Spin conditions in density-matrix bounds: TiC⁺, (5e, 8o)

The bond length is set to 1.64 Å. H is the Coulomb Hamiltonian of 5 electrons in the 8 natural orbitals of a ²A₁ CASSCF/def2-TZVP solution, with 11 inner orbitals (7 a₁, 2 b₁, 2 b₂) kept full. This finite model is defined by its integrals in double precision, and its lower bounds say nothing about the continuum.

Orbitals (C2v labels; main atomic weights; outer means beyond the valence shells):
1 (b₁), 2 (b₂): π; Ti 3d 52%, C 2p 47%
3 (a₁): σ; C 2p 51%, Ti 3d 41%
4 (b₁), 5 (b₂): π*; C 2p 52%, Ti 3d 46%
6 (a₁): σ*; C 2p 47%, Ti 3d 46%
7 (a₁), 8 (a₂): outer C dδ

The determinant Φ with occupations |22100000⟩ and unpaired spins up lies at −885.8059 hartree. E is H's lowest doublet eigenvalue, in millihartree (mEh) from there, and −E will be called the correlation energy. How much does each way of imposing the spin tighten the lower bound, and can the bounds order the doublet and the quartet of this H?

Energy bounds are rounded outwards (lower ones down, upper ones up). The gaps and percentages that follow come from the printed numbers.

⟨H⟩ is linear in the one- and two-electron density matrices (the moments), so its minimum under conditions that every state obeys is a lower bound, here certified in interval arithmetic. The minimizing moments are called the optimum. With annihilators a, occupations n = a†a and their total N, ⟨B†B⟩ ≥ 0 for any linear combination B of monomials aa (D), a†a† (Q) or a†a (G). For aaa (T1) or a†aa (T2), the three-electron terms cancel in ⟨B†B + BB†⟩ ≥ 0. T2′ is ⟨B†B + CC†⟩ ≥ 0, where C is of type a†aa and B adds single annihilators to it.

Full CI (258 ²A₁ functions) gives a state Ψ with the leading weights |22100000⟩ 0.867, |11111000⟩ 0.028, |02120000⟩ 0.025, |20102000⟩ 0.025, |12010100⟩ 0.017, |21001100⟩ 0.017 and occupations 1.878, 1.878, 0.958, 0.117, 0.117, 0.045, 0.004, 0.004. Ψ proves E ≤ −167.10 and is numerically exact, so a lower bound's gap to that is its own slack. The lowest quartet (⁴A₁, led by |12110000⟩ 0.457, |21101000⟩ 0.457) is at most −21.84 and the lowest sextet (⁶A₁, led by |11111000⟩ 0.970, |11011100⟩ 0.028) is at most 129.0.

With only ⟨X(N − 5)⟩ = 0, for X = 1 or a†a, every spin is admitted. ⟨X(S_z − 1/2)⟩ = 0 admits every S ≥ 1/2. ⟨S²⟩ = 3/4 can also be put on spin-averaged moments. One can also fix ⟨S²⟩ together with any S_z of the doublet. In the top component, S_z = 1/2, which is Ψ's and has 3 ↑ and 2 ↓ electrons, ⟨S₋S₊⟩ = 3/4 − 1/2×3/2 = 0, so ⟨XS₊⟩ = 0 as well.

Lower bounds on E, with gaps over the correlation energy (– was not run):
imposed | moments | DQG | DQG+T1 | DQG+T1+T2′ | seconds | ⟨S²⟩ at DQG
no spin | 319 | −185.69 (11%) | −182.05 (8.9%) | −170.46 (2.0%) | 0.2/0.5/2.6 | 0.96
S², averaged | 319 | −184.67 (11%) | −181.76 (8.8%) | −170.33 (1.9%) | 0.2/0.5/2.5 | 0.75
S_z = 1/2 alone | 804 | −179.34 (7.3%) | −176.99 (5.9%) | – | 1.4/2.6 | 0.77
S², S_z = 1/2, S₊ | 804 | −179.10 (7.2%) | −176.87 (5.8%) | −169.78 (1.6%) | 1.7/3.1/20 | 0.75

The top component closes 32% of the averaged DQG gap.

With S_z = 1/2 alone, the DQG optimum breaks ⟨XS₊⟩ = 0 for X = a†₃↓a₃↑.
term of XS₊ | Ψ | that optimum
a†₁↑a†₃↓a₃↑a₁↓ | −0.001 | −0.002
a†₂↑a†₃↓a₃↑a₂↓ | −0.001 | −0.002
n₃↓ − n₃↑n₃↓ | 0.002 | 0.017
a†₃↓a†₄↑a₄↓a₃↑ | 0.000 | 0.003
a†₃↓a†₅↑a₅↓a₃↑ | 0.000 | 0.003
a†₃↓a†₆↑a₆↓a₃↑ | 0.000 | −0.002
a†₃↓a†₇↑a₇↓a₃↑ | 0.000 | 0.000
a†₃↓a†₈↑a₈↓a₃↑ | 0.000 | 0.000
sum | 0.000 | 0.017

Even in the top component, the DQG optimum violates T1, for example on orbitals 1 [π] and 4 [π*]. For B = a₄↑a₁↓a₁↑ (braces are anticommutators), {B†, B} = n₁↑n₁↓n₄↑ + (1−n₁↑)(1−n₁↓)(1−n₄↑) = 1 − n₁↑ − n₁↓ − n₄↑ + n₁↑n₁↓ + n₁↑n₄↑ + n₁↓n₄↑ has the mean 0.002 in Ψ, but −0.003 in that optimum. Alone, this inequality gives E ≥ −179.08, closing 0.2% of the gap.

There too, the DQG optimum violates T2, for example on orbitals 1 [π], 3 [σ], 4 [π*] and 6 [σ*]. Take B₁ = a†₃↑a₁↓a₁↑ and B₂ = a†₆↑a₄↑a₁↓.
rounded mean of | Ψ | DQG
{B₁†, B₁} = n₁↑n₁↓(1−n₃↑) + (1−n₁↑)(1−n₁↓)n₃↑ = n₃↑ + n₁↑n₁↓ − n₁↑n₃↑ − n₁↓n₃↑ | 0.0486 | 0.0517
{B₂†, B₂} = n₁↓n₄↑(1−n₆↑) + (1−n₁↓)(1−n₄↑)n₆↑ | 0.0265 | 0.0283
{B₁†, B₂} = −[n₁↓ + (1−n₁↓)]a†₁↑a†₆↑a₄↑a₃↑ = −a†₁↑a†₆↑a₄↑a₃↑ | 0.0330 | 0.0428
In the last column the cross term's size exceeds the Cauchy–Schwarz limit √(0.0517×0.0283) = 0.0383. For B = B₁ − B₂, ⟨B†B + BB†⟩ = 0.0517 + 0.0283 − 2×0.0428 = −0.0056, against 0.0091 in Ψ. Alone, this 2×2 block gives E ≥ −179.06, closing 0.3% of the gap.

With averaged moments, the DQG optimum violates T1, for example on orbitals 1 [π], 3 [σ] and 4 [π*]. Take B₁ = a₃↑a₁↓a₁↑, B₂ = a₄↓a₃↑a₁↑ and B₃ = a₄↑a₃↓a₁↑.
rounded mean of | averaged Ψ | DQG
{B₁†, B₁} = n₁↑n₁↓n₃↑ + (1−n₁↑)(1−n₁↓)(1−n₃↑) = 1 − n₁↑ − n₁↓ − n₃↑ + n₁↑n₁↓ + n₁↑n₃↑ + n₁↓n₃↑ | 0.4670 | 0.4672
{B₂†, B₂} = n₁↑n₃↑n₄↓ + (1−n₁↑)(1−n₃↑)(1−n₄↓) | 0.0241 | 0.0172
{B₃†, B₃} = n₁↑n₃↓n₄↑ + (1−n₁↑)(1−n₃↓)(1−n₄↑) | 0.0048 | 0.0074
{B₁†, B₂} = −[n₁↑n₃↑ − (1−n₁↑)(1−n₃↑)]a†₁↓a₄↓ = (1 − n₁↑ − n₃↑)a†₁↓a₄↓ | 0.0145 | 0.0242
{B₁†, B₃} = [n₁↑ + (1−n₁↑)]a†₁↓a†₃↑a₄↑a₃↓ = a†₁↓a†₃↑a₄↑a₃↓ | −0.0195 | −0.0430
{B₂†, B₃} = [n₁↑ + (1−n₁↑)]a†₃↑a†₄↓a₄↑a₃↓ = a†₃↑a†₄↓a₄↑a₃↓ | −0.0002 | 0.0109
For B = B₁ − 4B₂ + 6B₃, the last column gives ⟨B†B + BB†⟩ = 0.4672 + 16×0.0172 + 36×0.0074 − 8×0.0242 − 12×0.0430 − 48×0.0109 = −0.2240, against 0.6850 in the averaged Ψ.

The quartet is bounded with averaged moments and ⟨S²⟩ = 15/4. With the top component's bounds and the two trial energies, that encloses its height above the doublet.
conditions | quartet ≥ | at least | at most
DQG | −95.8 | −95.8 − (−167.10) = 71.30 | −21.84 − (−179.10) = 157.26
DQG+T1 | −78.1 | −78.1 − (−167.10) = 89.00 | −21.84 − (−176.87) = 155.03
DQG+T1+T2′ | −70.9 | −70.9 − (−167.10) = 96.20 | −21.84 − (−169.78) = 147.94
DQG proves that the doublet is the lower of the two in these orbitals, and the last rung pins the splitting to a width of 51.74, or 36% of the trial energies' difference.